Second-order perturbation theory made rigorous: a lower bound on the ³P energy of I⁴⁵⁺

In I⁴⁵⁺, N = 8 electrons move around a fixed nucleus of charge Z = 53. In atomic units their nonrelativistic Hamiltonian is H = Σ h_i + Σ 1/r_ij, with h = −½∇² − Z/r and the second sum over the 28 pairs. We bound E, the lowest energy with total spin S = 1, orbital angular momentum L = 1 and even parity, in the continuum and not just in a basis set. H conserves those and the z components of S and L, so we fix them all. States and levels of H always mean those of this sector. Working is shown rounded, but the final bounds have been verified in interval arithmetic from the exact integrals. Bounds on E are rounded outwards, and the windows between them come from the printed numbers. Some other working uses unrounded values, so its last digits may not match, and a number printed as zero may only be small.

Shells and pairs
The levels of h are −Z²/2n², which is −1404.5 for the K shell (1s) and −351.125 for the L shell (2s and 2p). Call everything orthogonal to them external, or X. There h ≥ −Z²/18 = −156.1. The lowest occupation of the shells is K²L⁶, with a one-electron energy of −(7/4)Z² = −4915.75. Its only ³P term comes from the configuration 1s² 2s² 2p⁴. Call it Φ. Here are the hydrogenic pair states ψ, with the mean number of pairs that Φ has in each. The last column is the squared norm of the part of ψ/r₁₂ in which both electrons are external.
pair | number | ⟨r₁₂⟩ | ⟨1/r₁₂⟩ | both external
1s² ¹S | 1 | 0.04127 | 33.12 | 538
1s2s ¹S | 1 | 0.1164 | 12.29 | 102
1s2s ³S | 3 | 0.1181 | 9.960 | 2.78
1s2p ¹P° | 2 | 0.09638 | 13.77 | 53.0
1s2p ³P° | 6 | 0.1015 | 11.96 | 12.3
2s² ¹S | 1 | 0.1597 | 7.971 | 23.7
2s2p ¹P° | 2 | 0.1269 | 10.14 | 36.0
2s2p ³P° | 6 | 0.1680 | 7.039 | 4.47
2p² ¹S | 1/3 | 0.1289 | 11.49 | 92.1
2p² ³P | 4 | 0.1362 | 8.695 | 10.1
2p² ¹D | 5/3 | 0.1333 | 9.813 | 36.1
The pairs 2s² ¹S and 2p² ¹S have the same symmetry. The element between them is 0.03562 for r₁₂.

The upper bound
Summed over the pairs, the repulsion is 33.12 + 12.29 + 3·9.960 + 2·13.77 + 6·11.96 + 7.971 + 2·10.14 + 6·7.039 + (1/3)·11.49 + 4·8.695 + (5/3)·9.813 = 300.1, so the hydrogenic state has the energy −4615.7. With Z − q in place of Z in its orbitals, it has −(7/4)(Z² − q²) + 5.662(Z − q). That is least at q = 1.62, and gives E ≤ −4620.2. Hydrogenic orbitals with the separate charges 52.6 for 1s, 51.1 for 2s and 49.8 for 2p, made orthogonal in order of n, give E ≤ −4622.7.

Floors under the other states
Bazley's inequality says that 1/r₁₂ ≥ Π(Π r₁₂ Π)⁻¹Π for any projector Π on pair states. For each pair we may choose Π according to where the other electrons are, since that commutes with everything that acts on the pair. Take Π to project on the KK, KL or LL pair states, whichever makes the number of K electrons 2. The resulting Hamiltonian conserves the occupation of the shells. With two K electrons, each pair within the K and L shells keeps a repulsion of 1/⟨r₁₂⟩. The exception is 2s² ¹S with 2p² ¹S, whose 2 × 2 matrix has to be inverted. That gives them 6.672 and 8.267, with −1.844 between them. All other pairs keep nothing.

In K²L⁵X, the K and L electrons must have spin 1/2 or 3/2. Of such terms, 1s² 2s² 2p³ ⁴S° keeps the least repulsion, 24.23 + 8.589 + 3·8.464 + (3/2)·10.38 + (9/2)·9.849 + 6.672 + (3/2)·7.879 + (9/2)·5.951 + 3·7.342 = 185.4. In the same way, each other occupation that occurs in the sector has a floor under its energy.
occupation | one-electron energy ≥ | lowest term | repulsion kept | floor
K²L⁵X | −4720.7 | 1s² 2s² 2p³ ⁴S° | 185.4 | −4535.3
K²L⁴X² | −4525.6 | 1s² 2s² 2p² with 1s² 2p⁴ ³P | 137.8 | −4387.8
KL⁶X | −3667.3 | – | 0 | −3667.3
KL⁵X² | −3472.2 | – | 0 | −3472.2
L⁷X | −2613.9 | – | 0 | −2613.9
L⁶X² | −2418.9 | – | 0 | −2418.9
Of the remaining occupations that symmetry doesn't rule out, K²L³X³ has the lowest floor, −4233.1.
Φ itself keeps a repulsion of 240.8, for an energy of −4674.9. So far, then, E ≥ −4675.0.

Treating Φ exactly
We needn't give up any repulsion in Φ. Let μ = ⟨Φ|H|Φ⟩ = −4615.7, and let R = (H − μ)Φ be the residual. Divide the states orthogonal to Φ into parts, such that H is at least the operator that equals μ + g_c on part c, and let w_c be the squared norm of R in that part. For a state aΦ + Σ χ_c, completing the square in each χ_c gives
⟨H − μ + x⟩ ≥ x|a|² + Σ [2 Re(a⟨χ_c|R⟩) + (x + g_c)|χ_c|²] ≥ [x − Σ w_c/(x + g_c)]|a|².
So E ≥ μ − x whenever every x + g_c is positive and x ≥ Σ w_c/(x + g_c). This is the Feshbach–Schur, or Löwdin, bound. Each gap g_c is a floor less μ.

Since Φ is an eigenstate of Σ h_i, R is just the part of (Σ 1/r_ij)Φ that is orthogonal to Φ. Its weight in K²L⁴X² is 23.7 + 2·36.0 + 6·4.47 + (1/3)·92.1 + 4·10.1 + (5/3)·36.1 = 254. Its weight in K²L⁵X can be estimated from the spherical mean Y(r) of the potential that an outer electron feels from the others. The external part of Y times its orbital has a squared norm of ⟨Y²⟩ less the part within K and L, which is 4787 − 4309 = 478 for 2s and 5606 − 5155 = 451 for 2p. That adds up to 2759 over the outer electrons, and with exchange and the other moves it is 2333. Its whole squared norm is the variance σ² = 3700, and the lowest gap is g = 80.4. Temple's inequality would give x = σ²/g = 46.0. Our inequality with a single part needs x(x + 80.4) = 3700, or x = 32.7. But not all of R lies at the lowest floor. With one part for each occupation, x = 24.1:
part | weight w | gap g | w/(x + g)
K²L⁵X | 2333 | 80.4 | 22.3
K²L⁴X² | 254 | 227.8 | 1.0
KL⁶X | 278 | 948.4 | 0.3
KL⁵X² | 290 | 1143 | 0.2
L⁷X | 7.15 | 2002 | 0.0
L⁶X² | 538 | 2197 | 0.2

Step 1
We can divide a part further by the hydrogenic shell n of its external electrons, counting the continuum as n = ∞. Beyond shell n, each has h ≥ −Z²/2(n + 1)². At each step we try separating the next shell wherever we can, as far as n = 4 for one external electron and n = 3 for two.

Fixing the angular momentum l of a lone external electron fixes the parity of the others and limits their L, which can rule out their lowest term. In each part of K²L⁵X that isn't yet divided by l, we try separating the l with the most weight among those that would raise the floor.

The Hamiltonian H′ behind the floors discards D = H − H′ ≥ 0, whose mean in Φ is Δ = 300.1 − 240.8 = 59.3. With P = |Φ⟩⟨Φ|, our bound amounts to dropping (1 − P)D(1 − P). If we drop (1 − τP)D(1 − τP) instead, R is multiplied by τ, and Φ loses (1 − τ)²Δ. Writing s = Σ w_c/(x + g_c), the condition becomes x ≥ (1 − τ)²Δ + τ²s, which at the best τ is x ≥ sΔ/(s + Δ).

Of the seven divisions that we try, we list the best two.
try | x falls by
separate n = 3 in K²L⁵X | 5.0
separate l = 0 in K²L⁵X | 0.3
use the discarded repulsion | 6.3
So we use the discarded repulsion. Then x = 17.9, with s = 25.6.

Step 2
Of the seven divisions that we try, we list the best three.
try | x falls by
separate n = 3 in K²L⁵X | 3.1
separate l = 0 in K²L⁵X | 0.2
separate n = 3 in K²L⁴X² | 0.1
So we separate n = 3 in K²L⁵X. Then x = 14.8, with:
part | weight w | gap g | w/(x + g)
K²L⁵X with n = 3 for X | 826 | 80.4 | 8.7
K²L⁵X with n ≥ 4 for X | 1507 | 148.7 | 9.2

Step 3
The floors don't need any repulsion in Φ. So where Π would put a pair's electron back in the L shell to make K²L⁶, we can instead project on pairs with that electron in shell n = 3. The largest eigenvalue of r₁₂ is under 13.62/Z with a K partner and 16.81/Z with an L partner, so that shell's floor in K²L⁵X rises by 53(2/13.62 + 5/16.81) = 23.5. But Φ then keeps only its KK repulsion, so Δ grows to 275.9.

Of the eight divisions that we try, we list the best three.
try | x falls by
separate l = 0 in K²L⁵X with n = 3 for X | 0.1
separate n = 4 in K²L⁵X | 0.7
separate n = 3 in K²L⁴X² | 0.2
let the n = 3 electron of K²L⁵X feel the repulsion | −1.9
So we separate n = 4 in K²L⁵X. Then x = 14.1, with:
part | weight w | gap g | w/(x + g)
K²L⁵X with n = 4 for X | 229 | 148.7 | 1.4
K²L⁵X with n ≥ 5 for X | 1278 | 180.3 | 6.6

Step 4
Of the eight divisions that we try, we list the best three.
try | x falls by
separate l = 0 in K²L⁵X with n = 3 for X | 0.1
separate l = 0 in K²L⁵X with n ≥ 5 for X | 0.0
separate n = 3 in K²L⁴X² | 0.2
let the n = 3 electron of K²L⁵X feel the repulsion | −1.6
We keep a try only if it lowers x by at least 0.2, before rounding. Here none does, so we stop.

The proof
Take x = 14.2. The lowest gap of any state is 80.4, so every x + g_c is positive, and Σ w_c/(x + g_c) = 825.95/94.578 + 228.69/162.85 + 1277.9/194.45 + 254.00/242.03 + 277.95/962.56 + 290.42/1157.6 + 7.1462/2015.9 + 538.16/2211.0 = 18.55. With Δ = 59.26, that makes sΔ/(s + Δ) = 14.13 ≤ x. So E ≥ μ − 14.2, with μ ≥ −4615.7.

Result
−4629.9 ≤ E ≤ −4622.7. The window of 7.2 is 2.4% of the hydrogenic state's repulsion, where Bazley's inequality alone left 52.3.